Handy–Bessis bounds for the triple well x⁸ + 0.1x⁶ − 10x⁴ + 2x²

A particle on the whole line has H = p² + V, with V = x⁸ + 0.1x⁶ − 10x⁴ + 2x² and ħ = 2m = 1. V has local minima of −19.6 at x ≈ ±1.46; a local minimum of 0 at x = 0; local maxima of 0.100 at x ≈ ±0.317. Bound the lowest level, E₀.

Bounds, including derived ones, are rounded outwards (lower ones down, upper ones up). Widths come from the printed numbers, and keep two significant digits.

The lowest state has no node, so μₜ = ∫xᵗψ dx are the moments of a positive measure. For a test function h, (H − E)h = R with
  R = −h″ + (x⁸ + 0.1x⁶ − 10x⁴ + 2x² − E)h.
At E = E₀, ∫Rψ dx = 0. Taking h = xᵗ for even t gives
  μₜ₊₈ + 0.1μₜ₊₆ − 10μₜ₊₄ + 2μₜ₊₂ − Eμₜ − t(t − 1)μₜ₋₂ = 0
With μ₀ = 1, in terms of E, μ₂, μ₄ and μ₆,
  μ₈ = E − 2μ₂ + 10μ₄ − 0.1μ₆
  μ₁₀ = 2 − 0.1E + 0.2μ₂ + Eμ₂ − 3μ₄ + 10.01μ₆
  μ₁₂ = −0.2 + 10.01E − 8.02μ₂ − 0.1Eμ₂ + 100.3μ₄ + Eμ₄ − 4.001μ₆
  μ₁₄ = (200200 − 40010E + 68020μ₂ + 100100Eμ₂ − 300300μ₄ − 1000Eμ₄ + 1007001μ₆ + 10000Eμ₆)/10000
  μ₁₆ = (−800200 + 10070010E + 100000E² − 8128020μ₂ − 600100Eμ₂ + 101200300μ₄ + 2001000Eμ₄ − 1410001μ₆ − 20000Eμ₆)/100000

Their Hankel matrix must be positive. For instance,
  μ₄μ₈ − μ₆² = Eμ₄ − 2μ₂μ₄ + 10μ₄² − 0.1μ₄μ₆ − μ₆² ≥ 0
  μ₆μ₁₀ − μ₈² = −E² + 4Eμ₂ − 20Eμ₄ + 2μ₆ + 0.1Eμ₆ − 4μ₂² + 40μ₂μ₄ − 0.2μ₂μ₆ + Eμ₂μ₆ − 100μ₄² − μ₄μ₆ + 10μ₆² ≥ 0
Where that fails, some h has R > 0, which the integral above forbids at E₀. At E = −10,
  h = x¹⁴ − 18x¹² + 123x¹⁰ − 384x⁸ + 500x⁶ − 160x⁴ + 46x² + 106
  h″ = 182x¹² − 2376x¹⁰ + 11070x⁸ − 21504x⁶ + 15000x⁴ − 1920x² + 92
  R = x²² − 17.9x²⁰ + 111.2x¹⁸ − 189.7x¹⁶ − 794.4x¹⁴ + 3614x¹² − 2132x¹⁰ − 12199.4x⁸ + 25734.6x⁶ − 17568x⁴ + 2592x² + 968
R is positive, with minimum 35 at x ≈ ±1.44. As h > 0 too, the local energy E + R/h exceeds E, and E₀ > −10 (Barta).
At E = −6,
  h = x¹² − 10x¹⁰ + 30x⁸ − 12x⁶ − 40x⁴ − 20x² − 3
  h″ = 132x¹⁰ − 900x⁸ + 1680x⁶ − 360x⁴ − 480x² − 40
  R = x²⁰ − 9.9x¹⁸ + 19x¹⁶ + 93x¹⁴ − 355.2x¹² − 36x¹⁰ + 1451x⁸ − 1632.3x⁶ + 110x⁴ + 354x² + 22
R is positive, with minimum 10 at x ≈ ±1.06. Here h changes sign at x ≈ ±1.82. Kept only where h < 0, so that hR < 0, the test function is a trial state of energy below E, so E₀ < −6.
The table has the best bounds found as more moments are used, each with an exactly checked h. Diagonalization guides the search for E. The interval's width is relative to the first excitation energy, E₁ − E₀ ≈ 0.0256.

moments up to | largest parity block | E₀ | width | seconds
x⁸ | 3 | ≥ −19.580 | — | 0.03
x¹⁰ | 3 | ≥ −19.580 | — | 0.03
x¹² | 4 | ≥ −19.350 | — | 0.04
x¹⁴ | 4 | [−15.486, 0.921] | 640 | 0.04
x¹⁶ | 5 | [−11.685, 0.089] | 460 | 0.04
x²⁰ | 6 | [−11.344, −6.853] | 180 | 0.05
x²⁴ | 7 | [−9.138, −7.587] | 61 | 0.06
x²⁸ | 8 | [−8.891, −8.481] | 16 | 0.07
x³² | 9 | [−8.692, −8.597] | 3.7 | 0.1
x⁴⁰ | 11 | [−8.6523, −8.6478] | 0.18 | 0.1

Any positive factor may multiply both the measure and the test function, which changes the recursion. With moments up to x²⁸, and factors scaled to the diagonalized state's size:

factor | E₀ | width
exp(−0.06x²) | [−8.912, −8.502] | 16
exp(−0.15x²) | [−8.933, −8.540] | 15
exp(−0.4x²) | [−8.905, −8.569] | 13
exp(−0.015x⁴) | [−8.882, −8.528] | 14
exp(−0.04x⁴) | [−8.853, −8.588] | 10
exp(−0.1x⁴) | [−8.727, −8.612] | 4.5

With the factor exp(−0.1x⁴),
  R = −h″ + 0.8x³h′ + (x⁸ − 0.06x⁶ − 10x⁴ + 3.2x² − E)h
  μₜ₊₈ − 0.06μₜ₊₆ − 10μₜ₊₄ + 0.8(t + 4)μₜ₊₂ − Eμₜ − t(t − 1)μₜ₋₂ = 0
At E = −10,
  h = x¹⁴ + 3000x¹⁰ − 22000x⁸ + 40000x⁶ + 20000x² + 8000
  h′ = 14x¹³ + 30000x⁹ − 176000x⁷ + 240000x⁵ + 40000x
  h″ = 182x¹² + 270000x⁸ − 1232000x⁶ + 1200000x⁴ + 40000
  R = x²² − 0.06x²⁰ + 2990x¹⁸ − 22165.6x¹⁶ + 11330x¹⁴ + 251018x¹² − 561200x¹⁰ − 163200x⁸ + 1431520x⁶ − 1184000x⁴ + 225600x² + 40000
R is positive, with minimum 4100 at x ≈ ±0.813. Also h > 0, so E₀ > −10.
At E = −7.5,
  h = x¹² − 13x¹⁰ + 60x⁸ − 112x⁶ + 80x⁴ − 64x² + 8
  h′ = 12x¹¹ − 130x⁹ + 480x⁷ − 672x⁵ + 320x³ − 128x
  h″ = 132x¹⁰ − 1170x⁸ + 3360x⁶ − 3360x⁴ + 960x² − 128
  R = x²⁰ − 13.06x¹⁸ + 50.78x¹⁶ + 27.2x¹⁴ − 651.38x¹² + 1397.7x¹⁰ − 64.16x⁸ − 3048.48x⁶ + 3572.8x⁴ − 1414.4x² + 188
R is positive, with minimum 4.6 at x ≈ ±0.571. Here h changes sign at x ≈ ±0.383 and ±1.97, so E₀ < −7.5.

moments up to | E₀ with this factor | width | seconds
x⁸ | ≥ −18.630 | — | 0.02
x¹⁰ | [−16.246, 0.788] | 670 | 0.03
x¹² | [−16.246, −0.782] | 600 | 0.04
x¹⁴ | [−15.934, −1.857] | 550 | 0.04
x¹⁶ | [−10.913, −1.857] | 350 | 0.04
x²⁰ | [−9.735, −7.823] | 75 | 0.05
x²⁴ | [−8.829, −8.309] | 20 | 0.06
x²⁸ | [−8.727, −8.612] | 4.5 | 0.07
x³² | [−8.656, −8.631] | 0.98 | 0.09
x⁴⁰ | [−8.64953, −8.6485] | 0.040 | 0.1

E₀ is concave in the coefficient of x⁶ in V, with slope ⟨x⁶⟩. The same method gives E₀ ≥ −8.79683 at 0.08 and E₀ ≥ −8.50417 at 0.12. The chords to E₀ ≤ −8.6485 at 0.1 put ⟨x⁶⟩ in [7.21, 7.42], and diagonalization gives 7.32.

Let E* be the lowest level for odd states. With test functions x exp(−0.1x⁴) h,
  R = −h″ + (0.8x³ − 2x⁻¹)h′ + (x⁸ − 0.06x⁶ − 10x⁴ + 4x² − E)h
  μₜ₊₈ − 0.06μₜ₊₆ − 10μₜ₊₄ + 0.8(t + 5)μₜ₊₂ − Eμₜ − t(t + 1)μₜ₋₂ = 0
  μ₈ = E − 4μ₂ + 10μ₄ + 0.06μ₆
  μ₁₀ = (15000 + 150E − 600μ₂ + 2500Eμ₂ − 12500μ₄ + 25009μ₆)/2500
  μ₁₂ = (45000 + 1250450E − 2501800μ₂ + 7500Eμ₂ + 12462500μ₄ + 125000Eμ₄ − 749973μ₆)/125000
At E = −10,
  h = x⁸ − 8x⁶ + 19x⁴ − 12.1x² + 8.1
  h′ = 8x⁷ − 48x⁵ + 76x³ − 24.2x
  h″ = 56x⁶ − 240x⁴ + 228x² − 24.2
  R = x¹⁶ − 8.06x¹⁴ + 9.48x¹² + 77.16x¹⁰ − 241.574x⁸ + 105.314x⁶ + 377.24x⁴ − 468.6x² + 153.6
R is positive, with minimum 0.57 at x ≈ ±1.49. Also h > 0, so E* > −10.
At E = −8.2,
  h = x¹² − 12.4x¹⁰ + 54x⁸ − 95x⁶ + 72x⁴ − 71x² − 9
  h′ = 12x¹¹ − 124x⁹ + 432x⁷ − 570x⁵ + 288x³ − 142x
  h″ = 132x¹⁰ − 1116x⁸ + 3024x⁶ − 2850x⁴ + 864x² − 142
  R = x²⁰ − 12.46x¹⁸ + 44.744x¹⁶ + 39.36x¹⁴ − 602.9x¹² + 1178.6x¹⁰ + 246.06x⁸ − 3438.06x⁶ + 4272.8x⁴ − 2058.2x² + 352.2
R is positive, with minimum 1.4 at x ≈ ±1.22. Here h changes sign at x ≈ ±1.99, so E* < −8.2.
Moments up to x⁴⁰ put E* in [−8.62387, −8.62324], and E* − E₀ in [0.02463, 0.02629].